Is there a gap in a qutrit chain with the moves 11 ↔ 20 and 12 ↔ 21?

Each site of an infinite chain has the states |0⟩, |1⟩, |2⟩, and H = Σhᵢ, where hᵢ acts on 2 consecutive sites as P₁ + P₂ + P₃, with orthogonal projectors on
P₁: |11⟩ − |20⟩
P₂: 2|12⟩ − |21⟩
P₃: the span of |01⟩, |10⟩, |22⟩
Bound Δ, the infimum of the positive spectrum over all finite defects and domain walls between zero-energy states.

All bounds are rounded outwards (lower ones down, upper ones up). The percentage width comes from the printed bounds, as does the percentage after “at least”, which is rounded down.

The moves conserve the count N(1) + 2N(2). Up to period 3, the repeating pattern on which no term acts is 0.

Upper bounds. H maps a finite defect in such patterns only to other shapes and positions of it, and any positive level among these is at least Δ. A search of hundreds of defects for low levels gave these examples:
- …000 102 000… and …000 1011 000… form a closed class, which stays in place. On it 2H = [[5,−1], [−1,9]]. Here the lowest level is (7 − √5)/2 ≤ 2.382.
- …000 1 000… cannot move. On it H = 2.
- …000 2 000… and …000 11 000… form a closed class, which stays in place. On it 2H = [[1,−1], [−1,5]]. Here the lowest level is (3 − √5)/2 ≤ 0.381967.

On 3 sites, h₁+h₂ splits the strings on which it acts into connected classes:
001 (and 3 more with this spectrum): 1
010 (and 2 more with this spectrum): 2
011 020 (and 1 more with this spectrum): [[3,−1], [−1,1]]/2, characteristic polynomial 2x² − 4x + 1, eigenvalues (2 − √2)/2, (2 + √2)/2
012 021: [[9,−2], [−2,1]]/5, characteristic polynomial 5x² − 10x + 1, eigenvalues (5 − 2√5)/5, (5 + 2√5)/5
111 120 201 210: [[10,−5,−5,0], [−5,13,0,−4], [−5,0,15,0], [0,−4,0,12]]/10, characteristic polynomial (x − 1)(x − 2)(20x² − 40x + 13), eigenvalues (10 − √35)/10, 1, (10 + √35)/10, 2
112 121 202 211 220: [[13,−4,−5,0,0], [−4,10,0,−4,0], [−5,0,5,0,0], [0,−4,0,7,−5], [0,0,0,−5,15]]/10, characteristic polynomial (x − 1)(25x⁴ − 100x³ + 121x² − 42x + 4), eigenvalues 0.159, 0.328, 1, 1.67, …
122 212 221: [[9,−2,0], [−2,5,−2], [0,−2,6]]/5, eigenvalues 3/5, 7/5, 2

A short certificate, checked exactly, is M = 0.36{h₁,h₂} + 0.64{h₂,h₃} + {h₁,h₃} + ΣᵢΣ_P aᵢ(P) Pᵢ ≥ 0, where h = ΣP:
projector | a₁, a₂, a₃ | 1 − Σa
P₁ | 0.11, 0.28, 0.35 | 0.26
P₂ | −0.1, 0.3, 0.54 | 0.26
P₃ | 0.1, 0.61, 0.03 | 0.26
The anticommutators have total weight 1 at each distance up to 2, as in H², and farther terms commute and have products ≥ 0. So the translates of M add up to at most H² − 0.26H, and Δ ≥ 0.26.

Lower bounds. Let εₘ be the least nonzero level of m consecutive terms with open ends. Terms more than 1 apart commute, so their products are ≥ 0, and ‖h‖ ≤ 1. Squaring the block and adding its translates, as Knabe did, then gives Δ ≥ (mεₘ − 1)/(m − 1), which no length below makes positive. More flexibly, a semidefinite program makes Σᵢⱼhᵢhⱼ/(m − |i − j|) − γΣhᵢ/m + Y⊗1 − 1⊗Y ≥ 0 on the block, where Y acts on the excited states of m − 1 terms, within each class of strings that they connect. Over all translates Y cancels and only distant products are missing, so H² ≥ γH and Δ ≥ γ.
m | largest matrix | εₘ ≥ | in the class of | unknowns in Y | γ | seconds
2 | 5 | 0.1055 | 012 | 5 | fails (≈ −0.54) | 0.04
3 | 12 | 0.1055 | 0012 | 47 | 0.381966 | 0.2
4 | 30 | 0.1055 | 00012 | – | not run | 0.06
5 | 76 | 0.1055 | 000012 | – | not run | 0.1
6 | 196 | 0.1055 | 0000012 | – | not run | 0.3

What mattered at m = 3. Each version of that inequality is limited by a worst block state (uncertified), whose products at distance 0, 1, … add up to about the best γ, in units of its energy. With Y = 0 it has ≈0, 50, 50% of its energy on successive terms, whereas Y forces equal shares.
version | % of its energy in the leading parts of h | products by distance | γ
Y = 0 | P₂: 50, P₃: 50 | 1.000, −1.342, ≈0 | none
no products beyond distance 1 | P₁: 45, P₃: 32, P₂: 23 | 1.000, −1.199 | none
full | P₁: 72, P₃: 28 | 1.000, −0.894, 0.276 | 0.381966

So 0.381966 ≤ Δ ≤ 0.381967, a width of under 0.001% of the upper bound. The level ε₆ ≤ 0.1056, with ≈0, ≈0, ≈0, ≈0, 50, 50% of its energy on successive terms, lies at least 72% below Δ: the ends put it inside the bulk gap.